Anticommuting sets for a compass model in a field on an infinite decorated chain of three sites per cell

Each site has a spin ½ with Pauli matrices X, Y, Z, and a string is a product of these. H is the sum of h over all shifts of the site numbers by multiples of 3. Enclose the ground-state energy per cell, e₀, for
  (a) h = −3X₁X₂ − X₁X₅ − 2Z₂Z₃ − Y₂Y₅ − Z₃Z₅ − X₃X₆ − Y₁ − Y₂ − Y₃
  (b) h = −Z₁Z₂ − Y₁Y₅ − 3X₂X₃ − 2Z₂Z₅ − 3X₃X₅ − 3Z₃Z₆ − X₁ − 2X₂ − X₃
  (c) h = −Y₁Y₂ − X₁X₅ − 2Z₂Z₃ − X₂X₅ − Z₃Z₅ − X₃X₆ − Y₁ − 2Y₂ − 2Y₃

Bounds are rounded outwards (lower ones down, upper ones up). Percentages come from the rounded numbers as printed.

(a) Giving each term its own lowest eigenvalue, e₀ ≥ −12. After averaging the state over shifts, a string and its shifts have the same mean. These terms anticommute:
  X₁X₂ with Z₂Z₃, Y₂Y₅, Y₁, Y₂
  X₁X₅ with Y₂Y₅, Z₃Z₅, Y₁, Z₅Z₆, Y₅Y₈, Y₅
  Z₂Z₃ with Y₂Y₅, X₃X₆, Y₂, Y₃
  Y₂Y₅ with Z₃Z₅, X₄X₅, Z₅Z₆
  Z₃Z₅ with X₃X₆, Y₃, X₄X₅, Y₅Y₈, Y₅
  X₃X₆ with Y₃, Z₅Z₆, Z₆Z₈, Y₆
A sum Σ aP of mutually anticommuting strings squares to Σ a², so it is at least −√(Σ a²). Splitting the terms into such groups,
  −3X₁X₂ − Y₂ − 2Z₂Z₃ ≥ −√(9 + 1 + 4) = −√14
  −Y₃ − Z₃Z₅ − X₃X₆ ≥ −√(1 + 1 + 1) = −√3
  −X₁X₅ − Y₂Y₅ ≥ −√(1 + 1) = −√2
  −Y₁ ≥ −1
and e₀ ≥ −1 − √2 − √3 − √14 ≥ −7.8880.

Putting a = ⟨P⟩ gives Σ⟨P⟩² ≤ 1 on any such set. These inequalities can be added with weights, even where the sets overlap. The weighted sets
  4 × {X₁X₂, Y₁}
  6 × {X₁X₂, Z₂Z₃, Y₂}
  2 × {X₁X₂, Z₂Z₃, Y₂Y₅}
  4 × {X₁X₅, Y₂Y₅, Z₃Z₅}
  3 × {Z₂Z₃, X₃X₆, Y₃}
  2 × {Z₃Z₅, X₃X₆, Y₃}
add up to 12⟨X₁X₂⟩² + 4⟨X₁X₅⟩² + 11⟨Z₂Z₃⟩² + 6⟨Y₂Y₅⟩² + 6⟨Z₃Z₅⟩² + 5⟨X₃X₆⟩² + 4⟨Y₁⟩² + 6⟨Y₂⟩² + 5⟨Y₃⟩² ≤ 21. By Cauchy–Schwarz, with each squared coupling divided by its coefficient in that sum,
  ⟨h⟩² ≤ 21·(9/12 + 1/4 + 4/11 + 1/6 + 1/6 + 1/5 + 1/4 + 1/6 + 1/5) = 11613/220,
so e₀ ≥ −7.2655.

For an upper bound, take the state (unnormalized, with Z = 1 on ↑), repeated every three sites:
  (6 + 2i)|↑↑↑⟩ + (3 + 3i)|↑↑↓⟩ + (−5 + i)|↑↓↑⟩ + (−6 − 3i)|↑↓↓⟩ − 7|↓↑↑⟩ + (−4 − 3i)|↓↑↓⟩ + (4 − 2i)|↓↓↑⟩ + 6|↓↓↓⟩ on sites 1, 2 and 3, with ⟨X₁⟩ = −242/259, ⟨Y₁⟩ = 82/259, ⟨X₂⟩ = −214/259, ⟨Y₂⟩ = 114/259, ⟨Z₂⟩ = 5/259, ⟨X₃⟩ = 206/259, ⟨Y₃⟩ = 132/259, ⟨Z₃⟩ = 11/259, ⟨X₁X₂⟩ = 212/259, ⟨Z₂Z₃⟩ = 81/259
A term's mean is the product of its parts' means in the blocks. This gives ⟨h⟩ = −3·(212/259) − (−242/259)·(−214/259) − 2·(81/259) − (114/259)·(114/259) − (11/259)·(5/259) − (206/259)·(206/259) − 82/259 − 114/259 − 132/259 = −8141/1369 ≤ −5.9466.

Hence −7.2655 ≤ e₀ ≤ −5.9466, a gap of 22% of the trial energy's depth below the spectrum's mean (at 0). A ring of 12 sites gives −6.127 (uncertified).

(b) Term by term, e₀ ≥ −17. These terms anticommute:
  Z₁Z₂ with Y₁Y₅, X₂X₃, X₁, X₂
  Y₁Y₅ with Z₂Z₅, X₃X₅, X₁, Z₄Z₅, X₅X₆, Z₅Z₈, X₅
  X₂X₃ with Z₂Z₅, Z₃Z₆
  Z₂Z₅ with X₃X₅, X₂, X₅X₆, X₅
  X₃X₅ with Z₃Z₆, Z₄Z₅, Z₅Z₈
  Z₃Z₆ with X₃, X₅X₆, X₆X₈, X₆
Grouping the terms,
  −2X₂ − Z₁Z₂ ≥ −√(4 + 1) = −√5
  −3X₂X₃ − 3Z₃Z₆ ≥ −√(9 + 9) = −3√2
  −3X₃X₅ − 2Z₂Z₅ − Y₁Y₅ ≥ −√(9 + 4 + 1) = −√14
  −X₁ − X₃ ≥ −2 (term by term)
and e₀ ≥ −2 − 3√2 − √5 − √14 ≥ −12.2204.

The weighted sets
  1 × {Z₁Z₂, Y₁Y₅, X₁}
  1 × {Y₁Y₅, X₃X₅, Z₄Z₅}
  2 × {Y₁Y₅, Z₂Z₅, X₅}
  1 × {Y₁Y₅, Z₂Z₅, X₃X₅}
  3 × {X₂X₃, Z₃Z₆}
  1 × {X₃X₅, Z₃Z₆}
  1 × {Z₃Z₆, X₃}
add up to 2⟨Z₁Z₂⟩² + 5⟨Y₁Y₅⟩² + 3⟨X₂X₃⟩² + 3⟨Z₂Z₅⟩² + 3⟨X₃X₅⟩² + 5⟨Z₃Z₆⟩² + ⟨X₁⟩² + 2⟨X₂⟩² + ⟨X₃⟩² ≤ 10. By Cauchy–Schwarz,
  ⟨h⟩² ≤ 10·(1/2 + 1/5 + 9/3 + 4/3 + 9/3 + 9/5 + 1 + 4/2 + 1) = 415/3,
so e₀ ≥ −11.7616.

For an upper bound, take the state with X₁ = X₂ = X₃ = 1, repeated every three sites. Only products of the fixed strings have nonzero means, so ⟨Z₁Z₂⟩ = ⟨Y₁Y₅⟩ = ⟨Z₂Z₅⟩ = ⟨Z₃Z₆⟩ = 0, ⟨X₂X₃⟩ = ⟨X₃X₅⟩ = 1. This gives ⟨h⟩ = −3 − 3 − 1 − 2 − 1 = −10.

Hence −11.7616 ≤ e₀ ≤ −10, a gap of 18% of the trial energy's depth below the spectrum's mean (at 0). A ring of 12 sites gives −10.590.

(c) Term by term, e₀ ≥ −12. These terms anticommute:
  Y₁Y₂ with X₁X₅, Z₂Z₃, X₂X₅
  X₁X₅ with Z₃Z₅, Y₁, Y₄Y₅, Z₅Z₆, Y₅
  Z₂Z₃ with X₂X₅, X₃X₆, Y₂, Y₃
  X₂X₅ with Z₃Z₅, Y₂, Y₄Y₅, Z₅Z₆, Y₅
  Z₃Z₅ with X₃X₆, Y₃, Y₄Y₅, X₅X₈, Y₅
  X₃X₆ with Y₃, Z₅Z₆, Z₆Z₈, Y₆
Grouping the terms,
  −2Y₂ − 2Z₂Z₃ − X₂X₅ ≥ −√(4 + 4 + 1) = −3
  −Y₁Y₂ − X₁X₅ ≥ −√(1 + 1) = −√2
  −2Y₃ − Z₃Z₅ − X₃X₆ ≥ −√(4 + 1 + 1) = −√6
  −Y₁ ≥ −1
and e₀ ≥ −4 − √2 − √6 ≥ −7.8638.

The weighted sets
  3 × {X₁X₅, Y₁}
  4 × {Y₁Y₂, Z₂Z₃, X₂X₅}
  3 × {Z₂Z₃, X₂X₅, Y₂}
  4 × {X₁X₅, Z₃Z₅, Y₅}
  5 × {Z₂Z₃, X₃X₆, Y₃}
  2 × {Z₃Z₅, X₃X₆, Y₃}
add up to 4⟨Y₁Y₂⟩² + 7⟨X₁X₅⟩² + 12⟨Z₂Z₃⟩² + 7⟨X₂X₅⟩² + 6⟨Z₃Z₅⟩² + 7⟨X₃X₆⟩² + 3⟨Y₁⟩² + 7⟨Y₂⟩² + 7⟨Y₃⟩² ≤ 21. By Cauchy–Schwarz,
  ⟨h⟩² ≤ 21·(1/4 + 1/7 + 4/12 + 1/7 + 1/6 + 1/7 + 1/3 + 4/7 + 4/7) = 223/4,
so e₀ ≥ −√223/2 ≥ −7.4666.

For an upper bound, start from the state with Y₁ = Y₂ = Y₃ = 1, repeated every three sites. With c = cos θ and s = sin θ, U = exp(iθG/2) has U†PU = cP + i·sPG if P anticommutes with G. Apply U, with all its repeats, in turn for
  G = Z₂X₃, c₁ = 12/13, s₁ = −5/13
  G = Z₃X₅, c₂ = 40/41, s₂ = −9/41
  G = X₁Z₅, c₃ = 40/41, s₃ = 9/41
Only products of the fixed strings have nonzero means in the starting state, so ⟨Y₁Y₂⟩ = c₁c₂c₃² = 768000/895973, ⟨X₁X₅⟩ = c₁c₂s₃ = 4320/21853, ⟨Z₂Z₃⟩ = −s₁c₂ = 200/533, ⟨X₂X₅⟩ = 0, ⟨Z₃Z₅⟩ = −c₁s₂ = 108/533, ⟨X₃X₆⟩ = c₁s₁c₂s₂ = 21600/284089, ⟨Y₁⟩ = c₃ = 40/41, ⟨Y₂⟩ = c₁c₂c₃ = 19200/21853, ⟨Y₃⟩ = c₁c₂ = 480/533. This gives ⟨h⟩ = −768000/895973 − 4320/21853 − 2·(200/533) − 108/533 − 21600/284089 − 40/41 − 2·(19200/21853) − 2·(480/533) ≤ −6.6179.

Hence −7.4666 ≤ e₀ ≤ −6.6179, a gap of 13% of the trial energy's depth below the spectrum's mean (at 0). A ring of 12 sites gives −6.728.